Periodic minorants for the fluxonium potential 4φ² + 2 cos φ

A Josephson junction shunted by an inductor, at half a flux quantum, has H = 4n² + V in units of its charging energy, with V = 4φ² + 2 cos φ. Here n = −i d/dφ, and φ runs over the whole line. Bound the two lowest levels, E₀ and E₁.

Bounds, including those on π² and E₁ − E₀, are rounded outwards (lower ones down, upper ones up). Gaps come from the printed numbers.

Replacing the cosine by −2 leaves an oscillator of frequency 8, so E₀ ≥ 2.00 and E₁ ≥ 10.00. To do better, take a whole number M, put z = cos(φ/M), and keep the first J of the positive terms in φ² = M²[2(1 − z) + (1/3)(1 − z)² + (4/45)(1 − z)³ + …], for |φ| ≤ πM. Neumann cuts at ±πM only lower the levels, so in each parity the lesser of the inner level and the least V outside is a lower bound. With M = 1, V > 37.2 outside, as π² > 9.8, and J = 1 gives V ≥ −6z + 8 inside. The inner problem's lowest even and odd states ψ have the sign of a factor G, so μₜ = ∫zᵗGψ dφ are moments of a positive measure (Handy and Bessis). Write (H − E)Gh(z) = GR, with primes for d/dz. Then ∫GRψ dφ = 0 is their recursion.
For E₀, with G = 1 and μ₀ = 1:
  R = (4z² − 4)h″ + 4zh′ + (−6z + 8 − E)h
  −6μₜ₊₁ + [4(t² + 2) − E]μₜ − 4t(t − 1)μₜ₋₂ = 0
  μ₁ = (8 − E)/6
  μ₂ = (96 − 20E + E²)/36
  μ₃ = (2016 − 576E + 44E² − E³)/216
At E = 5.14,
  h = z³ + 6z² + 17.9z + 16.97
  h′ = 3z² + 12z + 17.9
  h″ = 6z + 12
  R = −6z⁴ + 2.86z³ + 5.76z² − 3.026z + 0.5342
R is positive for −1 < z < 1. As h > 0 too, the local energy E + R/h exceeds E, and E₀ > 5.14 (Barta).
For E₁, with G = sin(φ/2) and μ₀ = 1:
  R = (4z² − 4)h″ + (8z + 4)h′ + (−6z + 9 − E)h
  −6μₜ₊₁ + [(4t² + 4t + 9) − E]μₜ + 4tμₜ₋₁ − 4t(t − 1)μₜ₋₂ = 0
  μ₁ = (9 − E)/6
  μ₂ = (177 − 26E + E²)/36
  μ₃ = (5985 − 1083E + 59E² − E³)/216
At E = 10.49,
  h = z³ + 8z² + 31z + 40
  h′ = 3z² + 16z + 31
  h″ = 6z + 16
  R = −6z⁴ − 1.49z³ + 6.08z² + 1.81z + 0.4
R is positive for −1 < z < 1. Also h > 0, so E₁ > 10.49.

The table has the best bounds found for other M and J too, each with an exactly checked h. Diagonalization guides the choice of M, E and the highest moment, and the times leave out the lower orders run first. The gap is from E₀'s lower bound to its best upper bound, which is given below, relative to E₁ − E₀ ≈ 7.20.

M | J | highest moment in either parity | E₀ ≥ | E₁ ≥ | gap | seconds
1 | 1 | 8 | 5.16 | 10.49 | 0.052 | 0.1
1 | 2 | 8 | 5.43 | 11.93 | 0.015 | 0.1
2 | 1 | 12 | 5.458 | 12.35 | 0.011 | 0.2
2 | 3 | 12 | 5.53596 | 12.7292 | 1.2×10⁻⁴ | 0.2
3 | 4 | 20 | 5.5368366 | 12.736322 | 1.2×10⁻⁶ | 0.4
4 | 8 | 24 | 5.5368449683 | 12.736397256 | 7.4×10⁻¹⁰ | 0.9

For M = 2 and J = 3 the potential is (−64z³ + 612z² − 2112z + 1654)/45. Moments up to z⁴, z⁸ and z¹² give E₀ ≥ 2.4, 5.522 and 5.53596.

From above, a Gaussian of variance v, and φ times it, have the energies
  1/v + 4v + 2 exp(−0.5v)
  3/v + 12v + 2(1 − v) exp(−0.5v)

oscillator states of each parity | v | E₀ ≤ | E₁ ≤
1 | 0.5 | 5.558 | 12.779
4 | 0.5 | 5.536845003 | 12.73639749
12 | 0.5 | 5.5368449736 | 12.736397321
45 | 0.2 | 5.5368449741 | 12.736397322

So the best bounds put the transition energy E₁ − E₀ in [7.1995522824, 7.1995523527].